A quantum dot of 22 unit cubes in three layers

Layer 1:
· · · · ·
· A B · ·
· C D · ·
· · · · E
· · · · ·

Layer 2:
· F G · ·
· H I J ·
K L M N O
P · · Q R
S · · · ·

Layer 3:
· · · · ·
· · · T ·
· · · U V
· · · · ·
· · · · ·

Layers are stacked along z, with x to the right and y up the page. Bound the lowest eigenvalue λ of the continuum −∇² in the union of A to V, with ψ = 0 on its surface. How much does λ rise when one cube is removed?

Bounds, including those on each rise, are rounded outwards (lower ones down, upper ones up). Gaps and rises come from the printed bounds.

Enlarging the dot lowers λ, so the enclosing 5×5×3 box gives λ ≥ π²(1/25 + 1/25 + 1/9) ≥ 1.886. The ball of the same volume 22, with a radius just under 1.7383, lies lower too (Faber–Krahn), so λ ≥ π²/1.7383² ≥ 3.266. Along a wall-to-wall chord of length ℓ, the kinetic energy is at least π²/ℓ² per unit probability. Summed over the axis-parallel chords through a point, 1/ℓ² is 1/25 + 1/9 + 1/4 = 361/900 in L, M and N; 1/9 + 1/9 + 1/4 = 17/36 in H, I and J; 1/25 + 1/4 + 1/4 = 27/50 in O; 1/4 + 1/4 + 1/4 = 3/4 in A, B, C, D, R and U; 1/25 + 1/9 + 1 = 259/225 in K; 1/9 + 1/4 + 1 = 49/36 in F, G and Q; and no less in E, P, S, T and V. So λ ≥ 361π²/900 ≥ 3.958.

A plane section, which costs at least its own lowest level (certified separately), can replace two of the chords. Each cube then pays for its section and for the chord normal to it.

normal | sections and their lower bounds | a cheapest cube | λ ≥
x | ACFHL, BDGIM, JNQTU 4.69; EORV 8.58; KPS 10.96 | L: 4.69 + π²/25 | 5.08
y | CDKLMNOUV 4.36; ABHIJT 4.66; EQR 9.58; FG 12.33; P, S 19.73 | K: 4.36 + π²/9 | 5.45
z | FGHIJKLMNOPQRS 2.55; ABCD 4.93; TUV 9.58; E 19.73 | H: 2.55 + π²/4 | 5.01

The inscribed 2×2×2 box ABCDHILM gives λ ≤ 3π²/4 ≤ 7.403. A better trial state mixes the normalized ground states of four boxes, each extended by zero: u₁ on ABCDHILM (2×2×2, level 7.403), u₂ on FGHILM (2×3×1, level 13.44), u₃ on HIJLMN (3×2×1, level 13.44) and u₄ on KLMNO (5×1×1, level 20.14). Where they overlap, (∫uᵢuⱼ, ∫∇uᵢ·∇uⱼ) is (0.486, 2.94) for u₁u₂ and u₁u₃; (0.265, 1.42) for u₁u₄; (0.656, 7.92) for u₂u₃; (0.264, 3.01) for u₂u₄; (0.543, 6.93) for u₃u₄. These are rounded to the safe side, and ψ = 50u₁ + 3u₂ + 3u₃ + u₄ has ∫ψ² ≥ 2853.75 and ∫|∇ψ|² ≤ 20877.76, so λ ≤ 7.316.

Hersch's method gives each shared face its own number p, and adds p∫ψ² over that face to the energy on one side and −p∫ψ² on the other, which changes nothing in total. Each cube then separates into intervals with these Robin coefficients at their ends (∞ at walls), and λ is at least the lowest cube's level. The table gives each interval's two coefficients and its ground state, with rounded constants and coordinates measured within the cube, and adds up the exact levels, each rounded down.

cube | x ends: ground state | y | z | level ≥
A | (∞, −0.3): sin(1.35x) | (0.1, ∞): sin(1.63(1−y)) | (∞, −0.3): sin(1.35z) | 1.82 + 2.66 + 1.82 = 6.30
B | (0.3, ∞): sin(1.74(1−x)) | (0.2, ∞): sin(1.69(1−y)) | (∞, −0.8): sin(0.759z) | 3.03 + 2.85 + 0.57 = 6.45
C | (∞, −0.3): sin(1.35x) | (∞, −0.1): sin(1.50y) | (∞, −0.1): sin(1.50z) | 1.82 + 2.26 + 2.26 = 6.34
D | (0.3, ∞): sin(1.74(1−x)) | (∞, −0.2): sin(1.43y) | (∞, −0.5): sin(1.17z) | 3.03 + 2.05 + 1.35 = 6.43
E | (∞, ∞): sin(πx) | (∞, ∞): sin(πy) | (∞, −3.6): sinh(3.59z) | 9.86 + 9.86 − 12.93 = 6.79
F | (∞, −0.4): sin(1.26x) | (−2.3, ∞): sinh(2.25(1−y)) | (∞, ∞): sin(πz) | 1.59 − 5.06 + 9.86 = 6.39
G | (0.4, ∞): sin(1.79(1−x)) | (−2.6, ∞): sinh(2.57(1−y)) | (∞, ∞): sin(πz) | 3.20 − 6.61 + 9.86 = 6.45
H | (∞, −0.1): sin(1.50x) | (−0.1, 2.3): sin(1.05(1−y) + 0.43) | (0.3, ∞): sin(1.74(1−z)) | 2.26 + 1.09 + 3.03 = 6.38
I | (0.1, 1.3): cos(1.01x − 0.099) | (0.1, 2.6): sin(1.22(1−y) + 0.44) | (0.8, ∞): sin(1.96(1−z)) | 1.01 + 1.47 + 3.83 = 6.31
J | (−1.3, ∞): sinh(0.978(1−x)) | (−0.2, ∞): sin(1.43(1−y)) | (∞, 2.1): sin(2.31z) | −0.96 + 2.05 + 5.33 = 6.42
K | (∞, −3.1): sinh(3.09x) | (3.6, ∞): sin(2.53(1−y)) | (∞, ∞): sin(πz) | −9.54 + 6.39 + 9.86 = 6.71
L | (3.1, −0.2): sin(1.06x + 0.33) | (∞, 0.1): sin(1.63y) | (0.1, ∞): sin(1.63(1−z)) | 1.11 + 2.66 + 2.66 = 6.43
M | (0.2, 0.7): cos(0.889x − 0.22) | (∞, −0.1): sin(1.50y) | (0.5, ∞): sin(1.84(1−z)) | 0.78 + 2.26 + 3.37 = 6.41
N | (−0.7, 1.5): sinh(0.445(1−x) + 0.31) | (2.6, 0.2): sin(1.27y + 0.45) | (∞, 1.8): sin(2.25z) | −0.20 + 1.61 + 5.04 = 6.45
O | (−1.5, ∞): sinh(1.29(1−x)) | (1.3, ∞): sin(2.12(1−y)) | (∞, 0.6): sin(1.88z) | −1.66 + 4.49 + 3.53 = 6.36
P | (∞, ∞): sin(πx) | (3.6, −3.6): exp(3.6y) | (∞, ∞): sin(πz) | 9.86 − 12.96 + 9.86 = 6.76
Q | (∞, 0.6): sin(1.88x) | (∞, −2.6): sinh(2.57y) | (∞, ∞): sin(πz) | 3.53 − 6.61 + 9.86 = 6.78
R | (−0.6, ∞): sin(1.05(1−x)) | (∞, −1.3): sinh(0.978y) | (3.6, ∞): sin(2.53(1−z)) | 1.10 − 0.96 + 6.39 = 6.53
S | (∞, ∞): sin(πx) | (∞, −3.6): sinh(3.59y) | (∞, ∞): sin(πz) | 9.86 − 12.93 + 9.86 = 6.79
T | (∞, ∞): sin(πx) | (−0.8, ∞): sin(0.759(1−y)) | (−2.1, ∞): sinh(2.03(1−z)) | 9.86 + 0.57 − 4.12 = 6.31
U | (∞, 2.2): sin(2.33x) | (∞, 0.8): sin(1.96y) | (−1.8, ∞): sinh(1.68(1−z)) | 5.41 + 3.83 − 2.82 = 6.42
V | (−2.2, ∞): sinh(2.14(1−x)) | (∞, ∞): sin(πy) | (−0.6, ∞): sin(1.05(1−z)) | −4.58 + 9.86 + 1.10 = 6.38

Hence λ ≥ 6.30, set by A, which beats the planes' 5.45. Subdividing tightens this. Each row below uses the optimal p on its grid for the lower bound, and Rayleigh–Ritz with piecewise triquadratic functions for the upper one. Graded parts grow as 1:3:5 from both ends.

parts per side | numbers p | functions | lower | upper | gap/upper | time
1 | 31 | 65 | 6.40 | 6.98 | 8.3% | 10 ms
2 equal | 388 | 907 | 6.62 | 6.88 | 3.8% | 50 ms
4 equal | 3664 | 9143 | 6.73 | 6.86 | 1.9% | 0.7 s
4 graded | 3664 | 9143 | 6.767 | 6.849 | 1.2% | 0.8 s
6 graded | 12996 | 33155 | 6.803 | 6.845 | 0.61% | 6.8 s

Removing a cube can only raise λ. The same method encloses the new level, here for seven of the cubes, favouring the well-occupied ones, beside the (uncertified) probability that each held before. Rises are measured from [6.803, 6.845].

removed | probability | lower | upper | rise
B | 11% | 9.24 | 9.55 | 34% to 41%
C | 9.4% | 8.49 | 8.80 | 24% to 30%
D | 10% | 8.91 | 9.21 | 30% to 36%
H | 13% | 9.00 | 9.36 | 31% to 38%
I | 18% | 9.97 | 10.27 | 45% to 51%
J | 0.9% | 6.998 | 7.053 | 2.2% to 3.7%
M | 14% | 9.48 | 9.80 | 38% to 45%